The lowest S level of four bosons on a centre of charge 6: Temple's bound with correlated Gaussians

Four identical spinless bosons of unit mass and charge −1 move around a fixed charge Z = 6. In the continuum and in atomic units, H = Σᵢ(pᵢ²/2 − 6/rᵢ) + Σᵢ<ⱼ 1/rᵢⱼ. The sector S has L = 0 and even parity, with multiplets at E₁ ≤ E₂ ≤ …. Enclose E₁.

Bounds and ranges are rounded outwards (lower ends down, upper ends up), with c and η rounded up, and ρ − U down. The tables' gaps and shares come from the printed numbers.

Without repulsion S begins with 1s⁴ at −72; 1s³2s at −58.5. With hydrogenic orbitals of charge ζ, the repulsion in 1s⁴ S is, in Slater integrals, 6F⁰(1s,1s) = (15/4)ζ ≤ 3.7500ζ. So E₁ ≤ (2)(ζ² − 12ζ) + 3.7500ζ, or −51.257 at ζ = 5.06. Temple's inequality needs a proved ρ ≤ E₂ above the trial energy U, and −58.5 falls 7.2 short of this one. Bazley's inequality 1/r₁₂ ≥ P(P r₁₂ P)⁻¹P gives solvable Hamiltonians below H, where P projects on pairs from a set of hydrogenic and compact Slater-type orbitals. All omitted orbitals of each l are lowered to the first of them (marked ≥) and feel no repulsion, so the lowest state that uses one is infinitely degenerate, and caps every bound.
orbitals | states | cap (core + omitted orbitals) | E₁ ≥ | E₂ ≥
no repulsion | – | – | −72 | −58.5
1s–2s | 5 | S + ≥3s at −47.57 | −55.22 | −47.57
1s–3s + 2 compact | 46 | S + ≥4s at −45.45 | −53.21 | −45.77
1s–3s + 14 compact | 2140 | S + ≥4s at −44.84 | −52.05 | −45.05
1s–4s, 2p + 25 compact | 19984 | S + ≥5s at −44.38 | −51.96 | −44.96
We take ρ = −44.96.

Let ψ be a normalized sum of Gaussians exp(−Σ aᵢⱼ rᵢ·rⱼ), projected on S. Put U = ⟨H⟩, R = (H − U)ψ and σ = ‖R‖. No spectrum lies between E₁ and ρ, so ⟨(H − E₁)(H − ρ)⟩ ≥ 0, which is Temple's E₁ ≥ U − σ²/(ρ − U). Gaussians lack cusps, so it can pay to discount R at high momenta. Inserting a weight 1/(H + c) > 0 replaces σ² by (ρ + c)⟨R,(H + c)⁻¹R⟩. Split H into kinetic and potential energy, T + V. In this sector H ≥ −51.96, so a dilation gives 0.73T + V ≥ −51.96/0.73. Hence H + c ≥ 0.27(T + 4) for c = 72.3 ≥ 0.27 × 4 + 51.96/0.73. As (ρ + c)/0.27 ≤ 102, the weighted bound is E₁ ≥ U − 102η/(ρ − U), for any η ≥ ⟨R,(T + 4)⁻¹R⟩. In ball arithmetic, with gaps relative to a binding energy of about 8.22:
Gaussians | U | ρ − U | σ² | Temple | η | weighted | its gap | seconds
1 | −48.21 | 3.25 | 1160 | −406 | 3.34 | −154 | 1300% | 0.05
8 | −51.723 | 6.76 | 308 | −97.3 | 0.0449 | −52.401 | 8.2% | 1.1
30 | −51.7708 | 6.81 | 63.9 | −61.16 | 0.00180 | −51.7978 | 0.33% | 4.0
80 | −51.77251 | 6.81 | 29.6 | −56.12 | 1.18×10⁻⁴ | −51.77428 | 0.022% | 15
200 | −51.7726209 | 6.81 | 6.91 | −52.79 | 6.37×10⁻⁶ | −51.7727164 | 0.0012% | 79
450 | −51.7726252 | 6.81 | 1.85 | −52.045 | 1.69×10⁻⁶ | −51.7726506 | 0.00031% | 310

To get η, use 1/(T + 4) ≤ 2.61 Σ t·exp(−tT) over t = 0.1, 0.01, …. For three of the bases, here is ⟨R,exp(−tT)R⟩ with its rounded share of the sum. At all smaller t it's replaced by σ².
t | eight Gaussians | 80 Gaussians | 450 Gaussians
0.1 | 0.0117 (6.8%) | 1.09×10⁻⁵ (2.4%) | 1.02×10⁻⁷ (1.6%)
0.01 | 0.477 (28%) | 8.20×10⁻⁴ (18%) | 1.44×10⁻⁵ (22%)
0.001 | 6.10 (35%) | 0.0154 (34%) | 2.74×10⁻⁴ (43%)
10⁻⁴ | 33.1 (19%) | 0.112 (25%) | 0.00133 (21%)
10⁻⁵ | 151 (8.8%) | 0.510 (11%) | 0.00441 (6.8%)
10⁻⁶ | – | 2.50 (5.5%) | 0.0138 (2.1%)
10⁻⁷ | – | 13.0 (2.9%) | 0.0453 (0.70%)
the rest | 308 (2.0%) | 29.6 (0.73%) | 1.85 (3.2%)

The last bound loses 102 × 1.69×10⁻⁶/6.81 = 2.53×10⁻⁵, where Temple's loses 1.85/6.81 = 0.272. Down the ladder the residual's effective kinetic energy σ²/η runs 350, 6900, 36000, 250000, 1.1×10⁶, 1.1×10⁶, against ⟨T⟩ ≈ 51.8. The earlier U lie 1.1, 1.1, 1.0, 0.98 and 0.68 times their η above the last U, whereas the bound has to allow for an error of 15.0η. The weighted bound first beats the comparison's −51.96 at 30 Gaussians. With ρ = −58.5 there would be no bound. Choosing the share of T and c afresh, the last gap would be 0.00045% with ρ = −47.57, 0.00034% with ρ = −45.77, 0.00031% with ρ = −45.05 and 0.00030% if ρ reached −44.84, a separate upper bound on E₂.

Thus −51.7726506 ≤ E₁ ≤ −51.7726252, with the lower bound from the weighted column at 450 Gaussians. The S continuum starts at the lowest S level of three bosons, which a separate calculation puts in [−43.551622, −43.551613]. So E₁ is bound by 8.221003 to 8.221038. By Eckart, at most (U − E₁)/(ρ − E₁) ≤ 2.54×10⁻⁵/6.81 ≤ 3.8×10⁻⁶ of ψ's weight is in other levels. Uncertified, ψ has ⟨rᵢ⟩ = 0.3093, ⟨rᵢⱼ⟩ = 0.4611, ⟨1/rᵢ⟩ = 5.0625 and ⟨1/rᵢⱼ⟩ = 2.993, so ⟨V⟩ = −24 × 5.0625 + 6 × 2.993 ≈ −103.5.

The same method at other charges:
Z | ρ without repulsion | ρ with Bazley's | Gaussians | U | η | weighted
4 | −26 | −17.54 | 450 | −19.2743896 | 1.01×10⁻⁶ | −19.2744114
10 | −162.5 | −138.81 | 450 | −164.7738417 | 3.16×10⁻⁶ | −164.7738865
18 | −526.5 | −482.51 | 450 | −582.7754325 | 9.49×10⁻⁶ | −582.775549